Closed-walk bounds for the Γ-matrix Kitaev model on a four-coordinated tetragonal net, K = (3, 1)

Spins 3/2, each with five anticommuting Hermitian matrices Γ that square to 1, sit on an infinite four-coordinated tetragonal net. Its 3D cell has eight sites (A1 to A8), and A6(−1,0,1) is A6 shifted by (−1,0,1) cells. Each cell's 16 bonds form two symmetry classes:
class 1, K₁ = 3: A1–A4, A1–A6(−1,0,1), A2–A3, A2–A5(0,−1,3), A3–A7(0,−1,−1), A4–A8(−1,0,−1), A5–A7, A6–A8(0,0,2) (making chains)
class 2, K₂ = 1: A1–A2, A1–A2(0,0,−1), A3–A6, A3–A6(0,0,−1), A4–A5, A4–A5(0,0,1), A7–A8, A7–A8(0,0,1) (making chains)
A site uses a different Γ for each of its bonds in H = Σ K ΓᵢΓⱼ. Bound the ground-state energy per site, e, without assuming a flux sector.

Bounds are rounded outwards (lower ones down, upper ones up). Gaps come from the printed bounds.

Kitaev's mapping turns H into free Majorana fermions with conserved bond signs uᵢⱼ = −uⱼᵢ = ±1. For the best signs, e = −⟨|ε|⟩/2, averaged over the eigenvalues ε of Mᵢⱼ = iKuᵢⱼ. Row sums show |ε| ≤ 8. The moments μₙ = ⟨εⁿ⟩ count closed walks, and odd loops cancel against their reverses. Let w₁, w₂, w₃, w₄ be the mean product of iu around these loops, from −1 (π flux) to 1:
w₁: A1–A2–A1(0,0,1)–A4(0,0,1)–A5(0,0,1)–A4, eight hexagons a cell
w₂: A1–A2–A3–A6(0,0,−1)–A8(0,0,1)–A7–A5–A4, eight octagons a cell
w₃: A1–A2–A1(0,0,1)–A4(0,0,1)–A8(−1,0,0)–A7(−1,0,−1)–A8(−1,0,−1)–A4, eight octagons a cell
w₄: A1–A4–A5–A7–A8(0,0,1)–A6(0,0,−1)–A3(0,0,−1)–A2(0,0,−1), four octagons a cell
With ΣK² = 20 at A1,
  μ₂ = 20
  μ₄ = 636
  μ₆ = 23240 + 108w₁
  μ₈ = 912364 + 14112w₁ + 1296w₂ + 1296w₃ + 648w₄
  μ₁₀ = 37467000 + 1221660w₁ + 194400w₂ + 194400w₃ + 97200w₄ + 155700v
where −1 ≤ v ≤ 1 averages the 72 further loops a cell that 10 steps can trace.

Cauchy–Schwarz gives e ≥ −√μ₂/2 ≥ −2.2361. An even polynomial that touches t = |ε| from above at 3 and 6 uses more:
  32076 + 6075t² − 108t⁴ + t⁶ − 26244t = (t − 3)²(t − 6)²(99 + 18t + t²) ≥ 0.
Averaging gives 26244⟨|ε|⟩ ≤ 108128 + 108w₁, which is at most 108236, at w₁ = 1. So e ≥ −27059/13122 > −2.0622.

For a trial sector, take u = 1 along each bond as listed, but −1 on A1–A4, A2–A5(0,−1,3), A1–A2, A3–A6, A7–A8(0,0,1), A1(0,0,1)–A4(0,0,1), A2(0,0,1)–A5(0,−1,4) and A4(0,0,1)–A5(0,0,2), repeated by (1,0,0), (0,1,1) and (0,0,2). Then w₁ = 0, w₂ = −1, w₃ = −1 and w₄ = 0, and this sector has μ₄ = 636 and μ₆ = 23240. Hölder's inequality gives e ≤ −√(μ₂³/μ₄)/2 ≤ −1.7733, and polynomials under |ε| of degree 8, 12 and 32 give −1.9148, −1.9655 and −2.0033. An uncertified band sum is −2.0085.

Any even polynomial above |ε| on [0, 8] bounds e from below once every loop is given its worst flux. A linear program picks one of each degree, and Sturm's theorem checks it. The last two columns describe the uncertified optimum, and like the gap they use the loop relations.
degree | loop types | e ≥ | with loop relations | relative gap to −2.0033 | touches at t | w₁, w₂, w₃, w₄
2 | 0 | −2.2361 | −2.2361 | 12% | 4.5 | –
4 | 0 | −2.1397 | −2.1397 | 6.8% | 3.8, 8.0 | –
6 | 1 | −2.0590 | −2.0590 | 2.8% | 2.6, 6.2 | 1
8 | 4 | −2.0446 | −2.0435 | 2.0% | 2.3, 5.8, 8.0 | 1, −1, 1, −1
10 | 11 | −2.0289 | −2.0283 | 1.2% | 1.9, 5.1, 6.8 | 1, −1, 1, −1
12 | 49 | −2.0264 | −2.0242 | 1.0% | 1.8, 4.8, 6.5, 8.0 | 1, −1, 1, −1
14 | 269 | −2.0230 | −2.0180 | 0.73% | 1.6, 3.9, 5.8, 7.0 | 0.98, −1, 0.95, −0.98
Two loops of type 1 merge into one of type 3, whose sign is their product. That relation requires 2w₁ − w₃ ≤ 1. Without the relations, the optimum at degree 8 has w₁ = 1 and w₃ = −1, which makes the left side 3.

The best lower bound is the table's entry for degree 14 with loop relations, from a separate polynomial that isn't printed. So −2.0180 ≤ e ≤ −2.0033. The 0.0147 between the bounds is too wide for this energy argument to fix the sign of w₁, w₂ or w₃. Only w₁, w₂ and w₃ were tested in this way.